Choosing N-representability conditions beyond P, Q and G: 8 electrons in 8 orbitals of the molecule C#CC1=NC1O with its C1–C2 bond stretched to 2.10 Å

The molecule C₄H₃NO (SMILES C#CC1=NC1O, with its heavy atoms numbered from the left), with its C1–C2 bond stretched from 1.21 to 2.10 Å. Bond lengths in Å: C2–C3 1.37; C3–C5 1.47. We keep 8 electrons in 8 localized RHF/6-31G orbitals, and freeze the other 34. Filled in the mean field: 1 = σ(C3–C5), 2 = σ(C1–C2), 3 = π(C2–C3), 4 = p(C1). Empty: 5 = p′(C1), 6 = p(C2), 7 = σ*(C1–C2), 8 = σ*(C3–C5).

H = Σ h_pq E_pq + ½ Σ (pq|rs)(E_pq E_rs − δ_qr E_ps), where E_pq = a_p†a_q + b_p†b_q, and a and b annihilate up and down electrons. Our bounds are for this finite model, defined by these rounded integrals, with h_pq = h_qp, (pq|rs) = (qp|rs) = (rs|pq) and all others zero. Repulsion integrals under 8 were replaced by their mean field. All energies are in millihartree.
h11 = −2694, h22 = −3034, h33 = −2702, h44 = −2405, h55 = −2420, h66 = −2659, h77 = −2760, h88 = −1690, h12 = 4, h13 = −4, h14 = 32, h16 = 126, h17 = −29, h18 = −224, h23 = 2, h24 = 10, h26 = 18, h27 = 106, h28 = 19, h35 = 21, h46 = −73, h48 = −10, h57 = −1, h58 = 1, h67 = −6, h68 = 18, h78 = −18
(11|11) = 626, (11|22) = 205, (11|33) = 305, (11|44) = 146, (11|55) = 145, (11|66) = 307, (11|77) = 208, (11|88) = 590, (22|22) = 519, (22|33) = 382, (22|44) = 390, (22|55) = 398, (22|66) = 418, (22|77) = 533, (22|88) = 183, (33|33) = 489, (33|44) = 231, (33|55) = 236, (33|66) = 469, (33|77) = 387, (33|88) = 275, (44|44) = 533, (44|55) = 504, (44|66) = 257, (44|77) = 438, (44|88) = 133, (55|55) = 591, (55|66) = 253, (55|77) = 456, (55|88) = 133, (66|66) = 559, (66|77) = 428, (66|88) = 272, (77|77) = 587, (77|88) = 186, (88|88) = 617
(16|16) = 33, (18|18) = 143, (23|23) = 35, (24|24) = 30, (25|25) = 24, (26|26) = 38, (27|27) = 165, (35|35) = 18, (36|36) = 22, (37|37) = 23, (45|45) = 28, (46|46) = 29, (47|47) = 28, (57|57) = 32, (67|67) = 33, (68|68) = 9
(11|12) = −9, (11|14) = 14, (11|16) = 77, (11|17) = −19, (11|18) = 22, (11|26) = −9, (11|27) = −46, (11|28) = −10, (11|35) = −27, (11|46) = 30, (11|48) = −8, (11|68) = 21, (22|14) = −10, (22|16) = −44, (22|17) = 14, (22|18) = 29, (22|27) = −20, (22|48) = 8, (22|68) = 12, (33|14) = −9, (33|16) = −37, (33|18) = 57, (33|27) = −112, (33|35) = −49, (33|46) = 46, (33|68) = 18, (44|12) = 8, (44|16) = −20, (44|17) = 14, (44|18) = 15, (44|27) = 114, (44|35) = 42, (44|46) = −68, (44|48) = 11, (55|12) = 9, (55|16) = −19, (55|17) = 15, (55|18) = 15, (55|27) = 127, (55|35) = 53, (55|46) = −63, (55|48) = 10, (66|14) = −12, (66|16) = −56, (66|18) = 53, (66|27) = −127, (66|35) = −44, (66|46) = 56, (66|68) = 19, (77|14) = −9, (77|16) = −45, (77|17) = 16, (77|18) = 30, (77|27) = 11, (77|46) = −9, (77|48) = 9, (77|68) = 12, (88|14) = 15, (88|16) = 75, (88|17) = −20, (88|18) = −26, (88|27) = −38, (88|28) = −9, (88|35) = −24, (88|46) = 26, (88|48) = −11, (88|68) = 10
(12|27) = 8, (16|27) = 19, (18|27) = −11, (18|68) = 31, (18|78) = −9, (23|37) = −24, (23|57) = 14, (24|26) = 11, (24|47) = 24, (24|67) = −17, (25|57) = 26, (26|67) = −32, (27|35) = 42, (27|46) = −53, (35|46) = −18

How cheaply can we bound the energy E of the lowest singlet to within 0.7? The variational 2-RDM (two-electron reduced density matrix) lower bound, or bootstrap, is a semidefinite program. Its unknowns are the one- and two-body moments (expectation values), and it minimizes ⟨H⟩ under conditions that the true state meets. The moments that it finds, the minimizer, need not be those of any state. They can be taken real, and averaged over spin rotations. We start with the sum rules ⟨N⟩ = 8, ⟨E_pq N⟩ = 8⟨E_pq⟩ and ⟨S²⟩ = 0, and with ⟨O†O⟩ ≥ 0 for every O that removes two electrons (the P condition), adds two (Q) or moves one (G). At each step we try further conditions, going on to larger ones, up to a limit, if none gains much. We shortlist them by their results, and from that list keep the cheapest that meets the target, or else the cheapest that gains at least nine tenths as much as the best.

For orbital 1, say, α1 = a1†a1, β1 = b1†b1, α1′ = 1 − α1, n1 = E11, m1 = 2 − n1, S1 is its spin, and z1, s1 and d1 project on zero, single and double occupation. A configuration lists the number of electrons in each orbital. The upper bound comes from a trial state, here the lowest singlet eigenvector, at −13154.14. Its main configurations, with their weights rounded down, are 22111100 48.5%, 22220000 13.3%, 22121000 12.3%, 22210100 11.8%, 21111110 3.7%, 20111120 2.0%. Numbers are computed in floating point unless they are called proved. Proved bounds are rounded outwards. Unproved energies and gains can be off by 1 in their last digit, as we round them so that they add up. Working uses the printed numbers, an expectation value given without working uses the unrounded moments, and a 0 may be a small number rounded.

Step 1. P, Q and G give −13178.23, which leaves a gap of 24.09. We show a few of the moments, rounded, in units of 10⁻³. We mostly pick ones that differ a lot from the trial state's, or that a test below depends on.
moment | meaning | trial state | minimizer
m3 | holes in π(C2–C3) | 719 | 672
z1 | σ(C3–C5) empty | 7 | 11
z3 | π(C2–C3) empty | 6 | 8
S1·S6 | spin correlation of σ(C3–C5) and p(C2) | −1 | −3
S2·S7 | spin correlation of σ(C1–C2) and σ*(C1–C2) | −3 | −18
E72E53 | electrons from σ(C1–C2) to σ*(C1–C2) and from π(C2–C3) to p′(C1) | −127 | −230
E72E64 | electrons from σ(C1–C2) to σ*(C1–C2) and from p(C1) to p(C2) | 196 | 267
Against the trial state, the minimizer changes the terms of H that move no electrons by +17.8. Among the others, it saves most on moving two electrons from σ(C1–C2) and π(C2–C3) to p′(C1) and σ*(C1–C2) (−8.6), then two electrons from σ(C1–C2) and p(C1) to p(C2) and σ*(C1–C2) (−7.5), then an electron from σ(C1–C2) to σ*(C1–C2) (−7.3).

Erdahl's T1 condition is ⟨O†O + OO†⟩ ≥ 0 for any sum O of products of three annihilators. The three-body terms cancel. T2 is like T1, but for products of a creator followed by two annihilators. The negative eigenvalues of the whole T1 matrix, over spin orbitals, add up to −864 in those units, with most weight on products of the orbitals 346 (6%), 247 (6%), 257 (5%) and 446 (5%). Those of T2 add up to −3663, led by 6†27 (2%), 4†35 (2%), 5†46 (2%) and 2†27 (2%).

To find the numbered tests, we scan thousands of simple inequalities at the minimizer, and pick a few that it breaks, favouring short ones with a large estimated gain. For contrast, we sometimes add one that it meets.

(1) W = S1·S6 − S1·S3 vanishes unless σ(C3–C5) has an unpaired electron. If only orbital 6 has one too, W ≥ −¾, and if only 3 has, W ≥ −¼. If both have, W is 0 in the quartet and ±½√3 in the doublets. So, rounding down, W ≥ −⅞ s1.
⟨⅞ s1 + S1·S6 − S1·S3⟩ = ⅞(1) + (−3) − 2 ≈ −4.1, which is impossible. The trial state gives 1.5. Mixing in 4.1/5.6 ≈ 73% of the trial state would repair it, so alone it can close at most that much of the gap.

(2) X = n5 − m3, the electrons in π(C2–C3) and p′(C1) less 2, takes integer values, so X² ≥ X.
⟨X⟩ = ⟨n5 − m3⟩ = 714 − 672 = 42
⟨X²⟩ = ⟨m3 + n5 + 2 z3 + 2 d5 − 2 m3n5⟩ = 672 + 714 + 2(8) + 2(15) − 2(712) = 8
⟨½X(X − 1)⟩ = ½(8) − ½(42) = −17, which is impossible. The trial state gives 8.7.

Braces limit O to some orbitals. Doublet or quartet limits O to that spin. We can ask that a few orbitals have a positive reduced density matrix, with only the electron numbers and spins that the other orbitals can complete. Its higher moments are new unknowns, shared with any other condition on those orbitals. Occupation probabilities are only the diagonal of a density matrix: each pattern of up and down electrons on the orbitals gets a nonnegative probability.
A condition's cost is its number of Lagrange multipliers: one for an equation or inequality, and r(r + 1)/2 for each spin block with r rows, which makes 6304 for P, Q and G. Its least eigenvalue is that of its matrix at the current minimizer, in the moments' units, with a row for each distinct product of operators. Its gain is the rise in the bound when we add it and solve again. A density matrix has a row for each allowed state. Higher moments are chosen to make the least eigenvalue as large as possible, even where kept conditions share them.
To search for good orbitals for a type of condition, we estimate the gains of many choices, solve with up to three of the most promising, and list the best. Other candidates may just take the orbitals of a numbered test. In all we solve with 13 conditions, and list 8.
condition | cost | least eigenvalue | gain
(1) alone | 1 | – | 0.12
(2) for every choice of orbitals | 28 | – | 0.28
T2 on {1,6} | 39 | −2.3 | 0.17
density matrix of {2,6,7} | 105 | −1.2 | 1.71
occupation probabilities of {2,4,5,7} | 136 | −0.03 | 0.17
quartet T1 on {2,3,4,5,6,7} | 210 | −6.3 | 0.93
(1) for every choice of orbitals | 336 | – | 0.25
T1 on {2,3,4,5,7} | 875 | −17 | 4.01
We keep T1 on {2,3,4,5,7}, and the gap falls to 20.08.

Step 2. The unit is now 10⁻⁴.
moment | meaning | trial state | minimizer
z1 | σ(C3–C5) empty | 67 | 107
m1n6 | holes in σ(C3–C5) times electrons in p(C2) | 121 | 284
S1·S3 | spin correlation of σ(C3–C5) and π(C2–C3) | 3 | 30
S5·S6 | spin correlation of p′(C1) and p(C2) | −1911 | −1527
E64 | an electron from p(C1) to p(C2) | 5040 | 4936

The negative eigenvalues of T1 add up to −6370, led by 346 (7%), 138 (6%), 456 (5%) and 168 (5%). Those of T2 add up to −29681, led by 4†18 (2%), 2†27 (2%), 5†18 (2%) and 6†18 (1%).

(3) The spin of π(C2–C3) can couple to σ(C3–C5) only while that holds one electron, and S1·S3 is −¾ in a singlet and ¼ in a triplet. So S1·S3 ≤ ¼ s1.
⟨¼ s1 − S1·S3⟩ = ¼(14) − 30 = −26.5, which is impossible. The trial state gives 4.1.

(4) The spin of σ(C3–C5) can't pair fully with p(C1), p(C2) and σ*(C1–C2) at once. They have spin j ≤ 3/2, and its product with a spin ½ is at least −(j + 1)/2. So S1·(S4 + S6 + S7) ≥ −(5/4) s1.
⟨(5/4) s1 + S1·S4 + S1·S6 + S1·S7⟩ = (5/4)(14) + (−35) + (−31) + (−10) = −58.5, which is impossible. The trial state gives 17.6. So alone it can close at most 58.5/76.1 ≈ 77% of the gap.

(5) An orbital that is empty or doubly occupied acts as a spin ½ (Anderson's pseudospin), which adding a pair flips. W = ¼[(n2 − 1)(n3 − 1) + (E23² + E32²)] is a product of the pseudospins of σ(C1–C2) and π(C2–C3). It is ¼ or −¾ if neither is singly occupied, and otherwise 0. So W ≤ ¼(1 − s3).
⟨¼(1 − s3) − W⟩ = ⟨¼ m2 + ½ z3 − ¼ m2m3 − ½ E32²⟩ = ¼(1355) + ½(97) − ¼(1150) − ½(146) = 26.75, so it holds. The trial state gives 66.

(6) An odd number of electrons in σ(C3–C5), p(C2) and σ*(C3–C5) leaves a net spin. With Y = m1 − n6 − n8 + 1 and T = S1 + S6 + S8, Y + 2Tz is odd, so its square is at least 1, and averaging over rotations gives 3Y² + 4T² ≥ 3.
⟨Y²⟩ = ⟨1 + 3 m1 − n6 − n8 + 2 z1 + 2 d6 + 2 d8 − 2 m1n6 − 2 m1n8 + 2 n6n8⟩ = 10000 + 3(228) − 6881 − 453 + 2(107) + 2(212) + 2(102) − 2(284) − 2(422) + 2(229) = 3238
⟨T²⟩ = ⟨¾ s1 + ¾ s6 + ¾ s8 + 2 S1·S6 + 2 S1·S8 + 2 S6·S8⟩ = ¾(14) + ¾(6456) + ¾(248) + 2(−31) + 2(−3) + 2(−11) = 4948.5
⟨3Y² + 4T² − 3⟩ = 3(3238) + 4(4948.5) − 30000 = −492, which is impossible. The trial state gives 21.1.

Three sets in braces give the orbitals for each of O's three factors.
We solve with 24 conditions, and list 12. From a long list like this one we also drop some at random, but never the best of all.
condition | cost | least eigenvalue | gain
(3) alone | 1 | – | 0.09
(4) alone | 1 | – | 0.19
density matrix of {1,3} | 15 | −13 | 0.09
density matrix of {1,6,8} | 105 | −1.9 | 1.16
density matrix of {2,6,7} | 105 | −8.7 | 0.71
T1 on {1,3,5,6,8} | 875 | −69 | 1.25
density matrix of {1,4,6,7} | 945 | −2.3 | 1.05
quartet T2 on {1,3,4,5}†{1,4,6,7,8}{2,4,6,7,8} | 1830 | −86 | 1.70
density matrices of {1,4,6,8} and {2,4,5,7} | 1890 | −1.8 | 4.27
T1 on {1,8}{1,3,5,6,7}{1,4,6,7,8} | 2167 | −95 | 2.66
T1 on {1,2,4,6,7,8} | 2695 | −135 | 3.21
T1 on {1,2,4}{3,4,5,6,8}{3,4,5,6,7,8} | 5770 | −158 | 3.01
We keep the density matrices of {1,4,6,8} and {2,4,5,7}, and the gap falls to 15.81.

Step 3. The unit is now 10⁻³.
moment | meaning | trial state | minimizer
S3·S4 | spin correlation of π(C2–C3) and p(C1) | −198 | −174
S3·S8 | spin correlation of π(C2–C3) and σ*(C3–C5) | 4 | 7
S5·S6 | spin correlation of p′(C1) and p(C2) | −191 | −163
E64 | an electron from p(C1) to p(C2) | 504 | 506
E53n8 | an electron from π(C2–C3) to p′(C1), times electrons in σ*(C3–C5) | 18 | −1

The negative eigenvalues of T1 add up to −540, led by 138 (5%), 456 (5%), 346 (5%) and 158 (4%). Those of T2 add up to −2401, led by 5†35 (2%), 5†46 (2%), 3†35 (2%) and 7†18 (2%).

(7) This tests the amplitude for moving two electrons from π(C2–C3) and σ*(C3–C5) to p′(C1) and p(C2) with the T1 operators u = a1b3a8, v = a1a3b8, w = a1b5a8 and x = a1b5a6, writing (u,v) for ⟨u†v + vu†⟩.
(u,u) = ⟨α1β3α8 + α1′β3′α8′⟩ = ⟨½ n8 + ¼ m1m3 − ¼ m1n8 − ¼ m3n8 − ⅓ S1·S3 + ⅓ S1·S8 − ⅓ S3·S8⟩ = ½(43) + ¼(13) − ¼(38) − ¼(36) − ⅓(2) + ⅓(0) − ⅓(7) = 3.25
(v,v) = ⟨α1α3β8 + α1′α3′β8′⟩ = ⟨½ n8 + ¼ m1m3 − ¼ m1n8 − ¼ m3n8 + ⅓ S1·S3 − ⅓ S1·S8 − ⅓ S3·S8⟩ = ½(43) + ¼(13) − ¼(38) − ¼(36) + ⅓(2) − ⅓(0) − ⅓(7) ≈ 4.6
(w,w) = ⟨α1β5α8 + α1′β5′α8′⟩ = ⟨½ m1 − ¼ m1n5 − ¼ m1n8 + ¼ n5n8 − ⅓ S1·S5 + ⅓ S1·S8 − ⅓ S5·S8⟩ = ½(21) − ¼(16) − ¼(38) + ¼(37) − ⅓(2) + ⅓(0) − ⅓(−8) = 8.25
(x,x) = ⟨α1β5α6 + α1′β5′α6′⟩ = ⟨½ m1 − ¼ m1n5 − ¼ m1n6 + ¼ n5n6 − ⅓ S1·S5 + ⅓ S1·S6 − ⅓ S5·S6⟩ = ½(21) − ¼(16) − ¼(18) + ¼(544) − ⅓(2) + ⅓(−1) − ⅓(−163) ≈ 191
(u,v) = ⟨−a3†b8†b3a8⟩ = ⟨⅔ S3·S8⟩ = ⅔(7) ≈ 4.7
(u,w) = ⟨−b5†b3α1′ + b5†b3α8⟩ = ⟨−⅓ E53m1 + ⅓ E53n8 + ⅙ E51E13 + ⅙ E83E58⟩ = −⅓(0) + ⅓(−1) + ⅙(3) + ⅙(6) ≈ 1.2
(u,x) = ⟨a6†b5†b3a8⟩ = ⟨⅓ E53E68 + ⅙ E63E58⟩ = ⅓(−79) + ⅙(21) ≈ −22.8
(v,w) = ⟨−a8†b5†b8a3⟩ = ⟨−⅙ E53n8 − ⅓ E83E58⟩ = −⅙(−1) − ⅓(6) ≈ −1.8
(v,x) = ⟨−a6†b5†b8a3⟩ = ⟨−⅙ E53E68 − ⅓ E63E58⟩ = −⅙(−79) − ⅓(21) ≈ 6.2
(w,x) = ⟨−a8†a6α1′ + a8†a6β5⟩ = ⟨−⅙ E86m1 + ⅓ E86n5 − ⅙ E81E16 + ⅙ E56E85⟩ = −⅙(−1) + ⅓(−90) − ⅙(−2) + ⅙(−25) ≈ −34
For O = 5u − 3v + 2w + x, (O,O) = 25(3.25) + 9(4.6) + 4(8.25) + 191 − 30(4.7) + 20(1.2) + 10(−22.8) − 12(−1.8) − 6(6.2) + 4(−34) ≈ −150, which is impossible. The trial state gives 63. So alone it can close at most 150/213 ≈ 70% of the gap.

Three-positivity is ⟨O†O⟩ ≥ 0 for every O with terms of degree one and three, with the three-body moments as new unknowns.
We solve with 18 conditions, and list 12.
condition | cost | least eigenvalue | gain
(7) alone | 1 | – | 0.09
(7) with any coefficients | 10 | −3.8 | 0.11
occupation probabilities of {2,4,6,7} | 136 | 0.04 | 0.00
T1 on {2,4,5,6,7} | 875 | −9.5 | 0.57
density matrix of {3,4,5,6} | 945 | −0.56 | 1.47
T2 on {3,4,5,6} | 2380 | −23 | 0.48
T1 on {1,2,4,6,7,8} | 2695 | −7.9 | 1.40
three-positivity on {3,4,5,6} | 5732 | −16 | 1.20
T1 on {2,3,4,5,6,7,8} | 6958 | −23 | 2.63
quartet T2 on {1,3,4,5,6,7}†{3,4,5,6,7,8}{1,2,4,5,6,7,8} | 13203 | −16 | 3.02
all of T1 | 15792 | −25 | 4.77
T2 on {1,2,3,4,5,6,7,8}†{2,3,6,7}{2,3,4,5,7} | 37204 | −18 | 4.01
We keep all of T1, and the gap falls to 11.04.

Step 4. The unit is now 10⁻⁴.
moment | meaning | trial state | minimizer
S2·S6 | spin correlation of σ(C1–C2) and p(C2) | −28 | 19
S2·S7 | spin correlation of σ(C1–C2) and σ*(C1–C2) | −32 | −134
S4·S7 | spin correlation of p(C1) and σ*(C1–C2) | −26 | 20
E64 | an electron from p(C1) to p(C2) | 5040 | 5129
E72E64 | electrons from σ(C1–C2) to σ*(C1–C2) and from p(C1) to p(C2) | 1963 | 2580
Against the trial state, the minimizer changes the terms of H that move no electrons by +12.9. Among the others, it saves most on moving an electron from p(C1) to p(C2) (−6.7), then two electrons from σ(C1–C2) and p(C1) to p(C2) and σ*(C1–C2) (−6.5), then two electrons from σ(C1–C2) and π(C2–C3) to p′(C1) and σ*(C1–C2) (−6.1).

The whole T1 matrix has hardly any negative part. The negative eigenvalues of T2 add up to −3167, led by 5†35 (4%), 3†35 (3%), 7†57 (3%) and 6†46 (2%).

T2′ extends T2 by letting each of its two squares add its own single annihilators, on any of the same orbitals, to O. The stability condition is ⟨[O†, [H, O]]⟩ ≥ 0 for every combination O of the E_pq, which keeps N and S and so can't lower the energy.
We solve with 9 conditions, and list 7.
condition | cost | least eigenvalue | gain
occupation probabilities of {1,6,7,8} | 136 | 0.03 | 0.00
density matrices of {1,2,3}, {1,2,4}, {1,2,5} and {1,2,6} | 420 | 0.33 | 0.00
density matrix of {1,6,7,8} | 945 | −0.20 | 0.23
quartet T1 | 1596 | 0 | 0.00
stability condition | 2080 | – | 0.00
T2 on {2,3,4,5,6,7} | 27531 | −100 | 1.22
T2′ on {1,2,3,4,5,6,7,8}†{2,4,5,6,7}{1,2,3,4,5,6} | 80776 | −171 | 3.52
We keep T2′ on {1,2,3,4,5,6,7,8}†{2,4,5,6,7}{1,2,3,4,5,6}, and the gap falls to 7.52.

We stop here, as the conditions have grown too costly.

These four additions cost 99333, and fall short of the target. Leaving out each addition in turn would lose 0.00, 0.23, 0.58 and 3.52. For comparison, P, Q and G would leave 12.06 with all of T1 at a cost of 15792, or 5.25 with all of T2′ at a cost of 164856.

For the conditions that we kept, the Lagrange multipliers write H as a constant plus terms with nonnegative expectation values (a sum-of-squares certificate, too long to print). Rounding them and the trial state, checking in exact arithmetic and rounding the result outwards proves −13161.67 ≤ E ≤ −13154.14.
Evaluating the certificate in the trial state shows where the remaining gap is, rounded so as to add up: 0.14 in P, 0.57 in Q, 2.14 in G, 0.23 in the density matrices of {1,4,6,8} and {2,4,5,7}, 0.68 in all of T1 and 3.76 in T2′ on {1,2,3,4,5,6,7,8}†{2,4,5,6,7}{1,2,3,4,5,6}. The other condition has under 0.01.